Exactly solvable pieces for the mixed-spin (1/2, 3/2) Heisenberg model on a modulated diamond lattice, J = (1, 3/4)

Spins 1/2 (A and B sites) and 3/2 (C sites) sit on an infinite diamond lattice with a periodic pattern of couplings. Its 3D cell has eight sites (A1 to A4, B, C1 to C3), and B(0,−1,0) is B shifted by (0,−1,0) cells. Each cell's 16 bonds form two symmetry classes:
class 1, J₁ = 1: A1–B, A2–B, A3–B(0,−1,0), A4–B (making four-arm stars)
class 2, J₂ = 3/4: A1–C1, A1–C2(1,0,1), A1–C3(1,0,0), A2–C1(0,0,−1), A2–C2, A2–C3, A3–C1, A3–C2(0,−1,1), A3–C3, A4–C1(0,1,−1), A4–C2(1,0,0), A4–C3(1,1,0) (making a connected net)
H = Σ J Sᵢ·Sⱼ counts each bond once, with ħ = 1. Bound the ground-state energy per site, e.

Decimal bounds are rounded outwards (lower ones down, upper ones up). Gaps and percentages come from the printed numbers.

Let cₖ be the mean of ⟨S·S⟩ over class k. The classes have 1/2 and 3/2 bonds per site, so e = (1/2)c₁ + (9/8)c₂. An operator inequality on a small piece, averaged over its symmetry copies, constrains c₁ and c₂ in any state. Minimizing e under such constraints gives a lower bound. A piece's sites are numbered as listed, and a sum of spins shares its letter with its quantum number.

Single bonds allow −3/4 ≤ c₁ ≤ 1/4 for spins 1/2 and 1/2 and −5/4 ≤ c₂ ≤ 3/4 for spins 1/2 and 3/2, so e ≥ −57/32, with the optimum c = (−3/4, −5/4).

Stars.
(a) On the four-arm star {B, A1, A2, A4, A3(0,1,0)}, K = S₂+S₃+S₄+S₅ and T = S₁+K give S₁·K = (1/2)T(T+1) − (1/2)K(K+1) − 3/8, with minimum −3/2 at (K, T) = (2, 3/2) (next −1 at (1, 1/2), then 0 at (0, 1/2)). Its four bonds of class 1 give 4c₁ ≥ −3/2, which the last optimum's −3 violates.
(b) On the four-arm star {A1, B, C1, C3(1,0,0), C2(1,0,1)}, K = S₂+S₃+S₄+S₅ and T = S₁+K give S₁·K = (1/2)T(T+1) − (1/2)K(K+1) − 3/8, with minimum −3 at (K, T) = (5, 9/2) (next −5/2 at (4, 7/2), then −2 at (3, 5/2)). Its bonds 1–2 (class 1) and 1–3, 1–4, 1–5 (class 2) give c₁ + 3c₂ ≥ −3, which the last optimum's −9/2 violates.
By (a) and (b), e = (1/32)(4c₁) + (3/8)(c₁ + 3c₂) ≥ −3/64 − 9/8 = −75/64, now at c = (−3/8, −7/8).

Trial states give upper bounds.
Put B, C1, C2 and C3 down and A1, A2, A3 and A4 up in every cell. Then 4 of 4 and 12 of 12 bonds are antiparallel, so c = (−1/4, −3/4) and e ≤ −31/32 = −0.96875.
On each antiparallel bond, with i up and j down, now apply exp(−2iθ SˣᵢSʸⱼ), and write s = sin θ, u = cos θ. These gates commute, and a partner of spin S shortens a site's mean spin by u^(2S). Summing 2S over a site's partners gives m = 10 (A1, A2, A3, A4) and 4 (B, C1, C2, C3). With g = uᵐ⁻¹, a gated bond's ⟨S·S⟩ is multiplied by gᵢgⱼ + s(gᵢ + gⱼ):
  c₁ = −(1/4)u¹² − (1/4)su³ − (1/4)su⁹
  c₂ = −(3/4)u¹² − (3/4)su³ − (3/4)su⁹
At s = 0.15, c ≈ (−0.2882, −0.8646) and e ≤ −1.1167.

Each row keeps the pieces above it, except in the last column. Gaps run from the exact fractions above to the −1.1167 of the gated state, relative to its magnitude.
pieces added | inequalities kept for these pieces (the strongest for each left side) | e ≥ | gap | e ≥ from these and single bonds
single bonds | 4 | −1.7813 | 60% | −1.7813
stars | 5 | −1.1719 | 4.9% | −1.1719
Of the inequalities kept in all rows together, three aren't printed above, as no bound in the table needs them.

So −1.1719 ≤ e ≤ −1.1167. The gated state leaves slack 0.3472 in (a) and 0.1180 in (b). Multiplied by 1/32 and 3/8, that is 20% and 80% of the gap of 0.0552. With e ≤ −1.1167, the inequalities above force −0.375 ≤ c₁ ≤ 0.067; −1.023 ≤ c₂ ≤ −0.825. Separable pairs have c₂ ≥ −3/4, so there are entangled bonds in class 2.

Varying J₂ alone also uses:
  3c₂ ≥ −11/4, from equal weights on the three-arm star {A1, C1, C3(1,0,0), C2(1,0,1)}
The bound is then a broken line:
J₂ | optimal c | e ≥
0 to 1 | (−3/8, −7/8) | −3/16 − (21/16)J₂
1 to 2 | (−1/4, −11/12) | −1/8 − (11/8)J₂